Frustrating spins 1/2 on a pair of butterflies linked at the bodies

All 8 sites have spin s = 1/2. H = Σ J Sᵢ·Sⱼ over 12 bonds:
J = 1 on 1–2, 1–5, 2–3, 2–4, 2–6, 5–6, 5–7, 5–8
J = x on 1–3, 1–4, 6–7, 6–8
As x rises from 0, bound the first point x* at which the ground state's total spin changes.

Bounds are rounded outwards (lower ones down, upper ones up), and the intercepts and slopes of the states' lines are rounded up. Percentages come from the printed bounds.

Write H = A + xB. For x ≤ 0, Lieb–Mattis applies to the sublattices {1,3,4,6,7,8} and {2,5}, of spins 6×1/2 = 3 and 2×1/2 = 1, so S = 2. Let E be the lowest energy with S = 2, and F that of the other 4 sectors. Certified diagonalization (<0.1 s) gives, at x = 0:
S | multiplets | energy ≥ | slope ⟨B⟩ ≤
0 | 14 | −2.351 | −0.204
1 | 28 | −2.689 | 0.413
2 | 20 | −2.957 | 0.935
3 | 7 | −0.781 | 0.917
4 | 1 | 1.999 | 1.001

Split B into solvable pieces, with S(…) summing spins:
  S₁·S(3,4) ≥ −(1/2)×(1 + 1) = −1; likewise S₆·S(7,8)
So B ≥ −2×1 = −2. By Weyl, F ≥ −2.689 − 2x while E's state at x = 0 gives E ≤ −2.956 + 0.935x, so x* ≥ 0.267/2.935 ≥ 0.0909.

E and F are concave, so they lie above their chords and below their states' lines ⟨A⟩ + x⟨B⟩. The spin holds while one of E's lines is under F's chords, and has changed once one of F's lines is under E's chords. A coarse scan first finds the spin changed at x = 0.5, so start there.
x = 0.5: E ≥ −2.505 with line −2.932 + 0.857x, and F ≥ −2.912 (S = 0) with line −2.135 − 1.552x.
  −2.956 + 0.935x minus F's chord is −0.267 at 0 and 0.4235 at 0.5, so x* ≥ 0.5×0.267/0.6905 ≥ 0.19.
  −2.135 − 1.552x minus E's chord is 0.822 at 0 and −0.406 at 0.5, so x* ≤ 0.5×0.822/1.228 ≤ 0.34.
x = 0.3: E ≥ −2.681 with line −2.95 + 0.901x, and F ≥ −2.652 (S = 1) with line −2.599 − 0.171x.
  [0, 0.3] is safe: at worst, at 0.3, −2.679 < −2.652.
  −2.95 + 0.901x minus F's chord is −0.0277 at 0.3 and 0.4125 at 0.5, so x* ≥ 0.3 + 0.2×0.0277/0.4402 ≥ 0.312.
  −2.599 − 0.171x minus E's chord is 0.0307 at 0.3 and −0.1795 at 0.5, so x* ≤ 0.3 + 0.2×0.0307/0.2102 ≤ 0.330.
x = 0.34: E ≥ −2.6449 with line −2.9487 + 0.894x, and F ≥ −2.6759 (S = 0) with line −2.2074 − 1.3776x.
  −2.9487 + 0.894x minus F's chord is −0.0285 at 0.3 and 0.03116 at 0.34, so x* ≥ 0.3 + 0.04×0.0285/0.05966 ≥ 0.3191.
  −2.2074 − 1.3776x minus E's chord is 0.06032 at 0.3 and −0.030884 at 0.34, so x* ≤ 0.3 + 0.04×0.06032/0.091204 ≤ 0.3265.
x = 0.323: E ≥ −2.6601 with line −2.9497 + 0.897x, and F ≥ −2.6559 (S = 1) with line −2.5868 − 0.2137x.
  [0.3, 0.323] is safe: at worst, at 0.323, −2.659 < −2.656.
  −2.9497 + 0.897x minus F's chord is −0.004069 at 0.323 and 0.03118 at 0.34, so x* ≥ 0.323 + 0.017×0.004069/0.035249 ≥ 0.3249.
x = 0.327: E ≥ −2.6565 with line −2.9495 + 0.8963x, and F ≥ −2.6581 (S = 0) with line −2.2134 − 1.3594x.
  −2.9495 + 0.8963x minus F's chord is −0.0040951 at 0.323 and 0.0016901 at 0.327, so x* ≥ 0.323 + 0.004×0.0040951/0.0057852 ≥ 0.3258.
  −2.2134 − 1.3594x minus E's chord is 0.0076138 at 0.323 and −0.0014238 at 0.327, so x* ≤ 0.323 + 0.004×0.0076138/0.0090376 ≤ 0.3264.

So 0.3258 ≤ x* ≤ 0.3264. The width is 0.18% of the lower end, and Weyl's bound reached 28% of that end. To first order in x, S = 1 would cross at (−2.689 + 2.957)/(0.935 − 0.413) ≈ 0.513. Classical spins start to cant near 0.333. Further diagonalization finds a ground state with S = 0 at x = 0.328, 0.5, 1, 1.5, 2, 3, 5 and 10.